Weighted cluster bounds for the spinless t–V model on a two-dimensional net with four-rings, hexagons and three sites per cell at n = 1/2

Spinless fermions move on an infinite two-dimensional lattice with sites A, B and C in each cell. Each cell's bonds, with the far end's cell offset in brackets, are of three types:
  α: A–C, C–A(1,0)
  β: B–C, B–C(1,0)
  γ: B–C(0,1)
Coordination numbers are 2 for A, 3 for B, and 5 for C.

  H = Σ_bonds [−t T_ij + V q_i q_j],

with T_ij = c†_i c_j + h.c. and q_i = n_i − ½. Here t = 1 and V = 4. There are n = 1/2 fermions per site, or 3/2 per cell, and e is the ground-state energy per site. How well do clusters of 2 to 14 sites bound e from below?

Bounds are rounded outwards (lower ones down, upper ones up). Unless stated otherwise, gaps and percentages come from the printed numbers.

Single bonds. First write H as a sum of two-site operators h.
  α, 2 per cell (1 = A, 2 = C): h = −T_12 + 4 q_1 q_2. With N = 0 to 2 fermions the lowest levels are 1, −2 and 1.
  β, 2 per cell (1 = B, 2 = C): the same h as α.
  γ, 1 per cell (1 = B, 2 = C): the same h as α.
The minima add, so e ≥ [2 × (−2) + 2 × (−2) − 2]/3 ≥ −3.3334.

Upper bounds come from trial states. Uncorrelated sites, filled at random, have energy 0. A Hartree–Fock state in a tripled cell (densities that differ by up to 0.93 on equivalent sites) gives e ≤ −1.32292. Separate strips holding 14/15 of the bonds, in matrix-product states of bond dimension 20, give e ≤ −1.32700. Large domains of trial states with densities 1/3 and 2/3 give e ≤ −1.81059. A gap is the distance from a lower bound to −1.81059, relative to the energy 1.81059 gained over the uncorrelated sites.

Anderson's clusters. Averaging a ground state over the lattice's symmetries keeps its energy and gives equivalent terms equal means. So if a cluster operator h has the same total coefficient, for each type of term, as one cell of H, then 3e = ⟨h⟩, which is at least the lowest level λ of h over all sectors of particle number. Particle–hole symmetry makes a chemical potential unnecessary. A cluster's means refer to the lowest state of h, or to a mixture if there are several. Several clusters (I, II, …) may share h, and then their λ add. In equal sharing, each of them counts once for every symmetric copy that it has per cell. The table gives the lower bound on e when each total is shared equally, and when the shares are optimized. Sites are named by position, so B10 is site B of cell (1,0).
row | sites | shape | bonds | largest sector | equal weights | optimized | gap | seconds
(a) | B00 C00 A10; B00 A01 C01 | path; path | 1α 1β; 1α 1γ | 3 | −2.36812 | −2.33334 | 29% | <0.1
(b) | B00 C00 C01; C00 A10 C10 | path; path | 1β 1γ; 2α | 3 | −2.36812 | −2.36812 | 31% | <0.1
(c) | B00 B01 C01 A11 | star | 1α 1β 1γ | 6 | −2.07234 | −2.07234 | 14% | <0.1
(d) | B00 C00 C01 A10 | path | 1α 1β 1γ | 6 | −2.33334 | −2.33334 | 29% | <0.1
(e) | B00 C00 C01 A10 C10 | 4-ring, one dangling site | 2α 2β 1γ | 10 | −1.98999 | −1.98999 | 9.9% | <0.1
(f) | B00 B01 C01 B10 A11 C11 | 4-ring, two dangling sites | 2α 2β 2γ | 20 | −1.94030 | −1.94030 | 7.2% | <0.1
(g) | A00 B00 C00 C01 A10 C10 | 4-ring, two dangling sites | 3α 2β 1γ | 20 | −2.00646 | −1.97098 | 8.9% | 0.1
(h) | B00 B01 C01 B10 C10 A11 C11 | 4-ring, two 6-rings | 2α 4β 2γ | 35 | −1.97219 | −1.92655 | 6.4% | <0.1
(i) | B01 C01 B10 A11 B11 C11 A21 | 4-ring, three dangling sites | 3α 3β 1γ | 35 | −1.91042 | −1.83714 | 1.5% | 0.1
(j) | B01 C01 B10 A11 B11 C11 A21 C21 | two 4-rings, one dangling site | 4α 4β 1γ | 70 | −1.95049 | −1.83372 | 1.3% | <0.1
(k) | B01 C01 C02 B10 A11 B11 C11 A21 | 4-ring, four dangling sites | 3α 3β 2γ | 70 | −1.90063 | −1.82669 | 0.89% | 0.2
(l) | B00 C00 B01 C01 A10 B10 C10 A11 C11 | two 4-rings, two 6-rings | 4α 5β 2γ | 126 | −1.92909 | −1.90590 | 5.3% | 0.4
(m) | B01 C01 C02 B10 A11 B11 C11 A21 C21 | two 4-rings, two dangling sites | 4α 4β 2γ | 126 | −1.92766 | −1.82366 | 0.72% | 0.4
(n) | B00 C00 C01 A10 B10 C10 A11 C11 A20 C20 | two 4-rings, 6-ring | 6α 4β 2γ | 252 | −1.92474 | −1.87937 | 3.8% | 0.4
(o) | B01 C01 C02 B10 A11 B11 C11 C12 A21 C21 | two 4-rings, three dangling sites | 4α 4β 3γ | 252 | −1.91321 | −1.82224 | 0.64% | 0.4
(p) | B01 C01 B10 C10 A11 B11 C11 A20 B20 C20 A21 C21 | three 4-rings, two 6-rings | 6α 7β 2γ | 924 | −1.91560 | −1.82444 | 0.76% | 3
(q) | B01 C01 B02 C02 C03 B10 A11 B11 C11 C12 A21 C21 | two 4-rings, 6-ring, two dangling sites | 4α 6β 4γ | 924 | −1.92732 | −1.82205 | 0.63% | 1
(r) | B00 B01 C01 A10 B10 C10 A11 B11 C11 A20 B20 C20 A21 C21 | three 4-rings, four 6-rings, one dangling site | 7α 8β 3γ | 3432 | −1.88602 | −1.82443 | 0.76% | 29
(s) | B01 C01 B02 C02 B10 A11 B11 C11 A12 B12 C12 A21 C21 A22 | three 4-rings, two 6-rings, three dangling sites | 7α 7β 3γ | 3432 | −1.87968 | −1.81445 | 0.21% | 22
With equal weights (g), (h), (j), (l), (m), (n), (o), (p) and (q) each lose to some smaller cluster. Optimized, (i) with 7 sites beats every equal-weight row. At equal size, optimized (i) beats (h), (k) beats (j), (m) beats (l), (o) beats (n), (q) beats (p) and (s) beats (r) despite having fewer bonds.

Number the sites as listed, from 1. Row (a) has bonds α 23, β 12 in I and α 23, γ 13 in II. Its optimized weights round to
  h on I = −1.33 T_23 − 2 T_12 + 5.33 q_2 q_3 + 8 q_1 q_2.
  h on II = −0.67 T_23 − T_13 + 2.67 q_2 q_3 + 4 q_1 q_3.
With 0, 1, 2, … fermions the lowest levels are about 3.33, −4.665, −4.665, 3.33 on I; 1.67, −2.335, −2.335, 1.67 on II. The proved minima give e ≥ [−4.66489 − 2.33513]/3 = −2.33334.

Row (g) has bonds α 13 35 56, β 23 26, γ 24. Its optimized weights round to
  h = −0.82 T_13 − 0.64 T_35 − 0.54 T_56 − 1.04 T_23 − 0.96 T_26 − T_24 − 0.43 q_1 q_3 + 6.71 q_3 q_5 + 1.72 q_5 q_6 + 6.03 q_2 q_3 + 1.97 q_2 q_6 + 4 q_2 q_4.
The levels are about 5.00, −2.42, −5.911, −5.913, −5.911, −2.42, 5.00. The proved minimum gives e ≥ −5.91295/3 ≥ −1.97099. A separate certificate, not shown, has less rounded coefficients, and its own minimum over all particle numbers gives −1.97098.

Row (m) has bonds α 25 57 78 89, β 12 17 67 69, γ 13 47. In its certificate, h is the sum over rows of the coefficient times the average of the operators.
operators | equal share | mean at equal shares (uncertified) | optimized coefficient, rounded
T_ij on α bonds, total −2:
  T_25 | 1/4 | 0.47 | −0.31
  T_57 | 1/4 | 0.17 | −0.69
  T_78 | 1/4 | 0.17 | −0.85
  T_89 | 1/4 | 0.40 | −0.15
T_ij on β bonds, total −2:
  T_12 | 1/4 | 0.26 | −0.22
  T_17 | 1/4 | 0.14 | −0.77
  T_67 | 1/4 | 0.17 | −0.92
  T_69 | 1/4 | 0.40 | −0.09
T_ij on γ bonds, total −1:
  T_13 | 1/2 | 0.49 | −0.29
  T_47 | 1/2 | 0.28 | −0.71
q_i q_j on α bonds, total 8:
  q_2 q_5 | 1/4 | −0.24 | −1.34
  q_5 q_7 | 1/4 | −0.20 | 5.17
  q_7 q_8 | 1/4 | −0.21 | 3.66
  q_8 q_9 | 1/4 | −0.22 | 0.51
q_i q_j on β bonds, total 8:
  q_1 q_2 | 1/4 | −0.19 | 1.34
  q_1 q_7 | 1/4 | −0.19 | 6.19
  q_6 q_7 | 1/4 | −0.21 | 1.02
  q_6 q_9 | 1/4 | −0.22 | −0.55
q_i q_j on γ bonds, total 4:
  q_1 q_3 | 1/2 | −0.24 | 0
  q_4 q_7 | 1/2 | −0.23 | 4
The levels are about 5.00, −5.40, −5.467, −5.471, −5.471, −5.471, −5.471, −5.467, −5.40, 5.00. The proved minimum gives e ≥ −5.47139/3 ≥ −1.82380. A separate certificate with less rounded coefficients gives −1.82366. Equal weights let ⟨T_25⟩ exceed ⟨T_78⟩ by 0.30, and the optimum brings both to about 0.19.

Reweighting (m) gains 0.10400, or 89% of its gap at equal weights. By the unrounded bounds of separate runs, reweighting only q_i q_j gives 43% of that gain and only T_ij gives 42%.

The gap 0.01307 of (m) splits among the terms of H by the difference of their uncertified means:
term | coefficient per site | mean in the bound | in the best trial state | part of the gap
T_ij on α bonds | −2/3 | 0.18706 | 0.18373 | 0.0022
T_ij on β bonds | −2/3 | 0.18682 | 0.15329 | 0.0224
T_ij on γ bonds | −1/3 | 0.16993 | 0.15701 | 0.0043
q_i q_j on α bonds | 8/3 | −0.22806 | −0.23183 | −0.0101
q_i q_j on β bonds | 8/3 | −0.22555 | −0.22874 | −0.0085
q_i q_j on γ bonds | 4/3 | −0.23110 | −0.22903 | 0.0028

Result: −1.81445 ≤ e ≤ −1.81059, a gap of 0.21%. The lower bound comes from row (s), by a separate certificate that is not shown. The best single-domain mean-field energy found, −1.32292, is too high by 0.48767 to 0.49153.